Bounds on the spin states of a linear bridge between formally t₂g⁴ and t₂g⁵ ions

The cluster has eight orbitals and 13 electrons, with model parameters in eV:
- ions A and B: orbitals xz, yz and xy at ε = −7; U = 3, J = 0.5
- ligand L: orbitals x and y at ε = 0; no interaction
Each atom has Σ εᵢnᵢ + U Σ nᵢ↑nᵢ↓, plus Kanamori's (U − 5J/2)nᵢnⱼ − 2J Sᵢ·Sⱼ + J(c†ᵢ↑c†ᵢ↓cⱼ↓cⱼ↑ + h.c.) for each pair of its orbitals. The hopping −t Σσ (c†ᵢσ cⱼσ + h.c.) has t = 0.6 for A(xz)–L(x), A(yz)–L(y), B(xz)–L(x) and B(yz)–L(y).

E(S) is this finite model's lowest energy with total spin S, measured from −31.5 eV, the rounded minimum without hopping. Which spin is lowest, and how much of the Hilbert space does a proof need?

Bounds are rounded outwards (lower ones down, upper ones up, after a tiny safety margin that can shift even round values). Differences and percentages come from the printed numbers.

Write n(s) for an atom with n electrons and spin s. The atomic multiplets used below are
- A and B: 3(1/2) at −15 and −14; 4(1) at −16.5; 4(0) at −15.5 and −14; 5(1/2) at −15; 6(0) at −12
- L: 0 for any filling

Sort the states of spin S into classes by the multiplet on each atom, merging classes that differ by a symmetry of the bond pattern. If a state's parts have lengths xₖ, then ⟨H⟩ ≥ Σ fₖxₖ² − 2Σ τₖₗxₖxₗ, where fₖ is class k's atomic energy and τₖₗ, for l < k, is the norm of the hopping between two classes. So this comparison matrix's lowest eigenvalue bounds E(S) from below. H also conserves the parity of the electron count in each of {A(xz), L(x), B(xz)}, {A(yz), L(y), B(yz)}, A(xy) and B(xy), so each parity sector can have its own matrix, and E(S) is at least the least of their bounds. Numerically a lowest state lies in (even, odd, even, even) for S = 1/2 and (odd, even, even, even) for S = 3/2. There the matrix has 12 classes for S = 1/2 and four classes for S = 3/2.

class | A L B | f | τ to earlier rows, S = 1/2 | τ to earlier rows, S = 3/2 | x² at the bound, S = 1/2 | true weight
1 | 5(1/2) 4(0) 4(1) | 0 | – | – | 0.469 | 0.652
2 | 5(1/2) 4(0) 4(0) | 1 | – | no such state | 0.112 | 0.043
3 | 5(1/2) 3(1/2) 5(1/2) | 1.5 | 0.949 to 1, 1.04 to 2 | 1.04 to 1 | 0.326 | 0.243
4 | 5(1/2) 4(0) 4(0) | 2.5 | 0.775 to 3 | no such state | 0.018 | 0.003
5 | 6(0) 3(1/2) 4(1) | 3 | 0.600 to 1 | 0.600 to 1 | 0.024 | 0.030
6 | 6(0) 3(1/2) 4(0) | 4 | 0.600 to 2 | no such state | 0.007 | 0.003
7 | 6(0) 2(0) 5(1/2) | 4.5 | 1.04 to 3, 0.900 to 5, 0.600 to 6 | no such state | 0.024 | 0.011
8 | 6(0) 2(1) 5(1/2) | 4.5 | 0.949 to 3, 0.300 to 5, 0.794 to 6 | 1.04 to 3, 0.600 to 5 | 0.017 | 0.013
9 | 6(0) 4(0) 3(1/2) | 4.5 | 0.520 to 5, 0.671 to 6 | no such state | 0.0007 | 0.0006
10 | 6(0) 3(1/2) 4(0) | 5.5 | 0.600 to 4, 0.424 to 7, 0.424 to 8 | no such state | 0.001 | 0.0003
11 | 6(0) 4(0) 3(1/2) | 5.5 | 0.520 to 5, 0.458 to 6, 0.490 to 10 | no such state | 0.0005 | 0.0004
12 | 6(0) 1(1/2) 6(0) | 7.5 | 1.04 to 7, 1.04 to 8 | no such state | 0.001 | 0.0008

With their entries unrounded, the matrices' lowest eigenvalues are at least −0.928 and −0.673. Next, keep all states below a cut in f. Alone they give an upper bound. Keeping their coupling to the rest, whose own block is replaced by floors from its comparison matrix, gives a lower bound. For S = 1/2 the cuts keep 18, 90 and 166 of 168 states. The last row is a verified diagonalization, and the others took 0.2 s in all.

method | E(1/2) | E(3/2)
classes by charge alone | ≥ −0.866 | ≥ −0.688
classes by multiplet | ≥ −0.937 | ≥ −0.688
classes by multiplet and parity | ≥ −0.928 | ≥ −0.673
cut at 1 eV | [−0.928, 0.001] | [−0.673, 0.001]
cut at 3 eV | [−0.727, −0.506] | [−0.673, −0.531]
cut at 6 eV | [−0.693, −0.686] | [−0.673, −0.672]
all states | [−0.6926, −0.6925] | [−0.6726, −0.6725]

For S = 1/2 the multiplet bound in the sector shown misses the last row's upper end by 0.2355 eV, or 34% of |E(1/2)|, which measures the gain from hopping. Making the true state's couplings between classes all negative changes nothing, so the slack comes from its parts not attaining the norms and floors. Finer classes needn't help: for S = 1/2, splitting the charge classes by multiplet lowers the bound. The ground state is a doublet, and the quartet is 19.9 to 20.1 meV higher. Given its upper bound, the rows down to classes by charge alone already exclude the other spin shown.

With every hopping scaled, the bound by multiplet and parity and a numerical eigenvector give these brackets.

factor | E(1/2) | E(3/2) | width/|E(1/2)|
0.25 | [−0.0468, −0.0448] | [−0.05146, −0.05145] | 4.5%
0.5 | [−0.206, −0.177] | [−0.19524, −0.19523] | 16%
1.5 | [−1.990, −1.475] | [−1.29456, −1.29455] | 35%
2 | [−3.205, −2.431] | [−1.99365, −1.99322] | 32%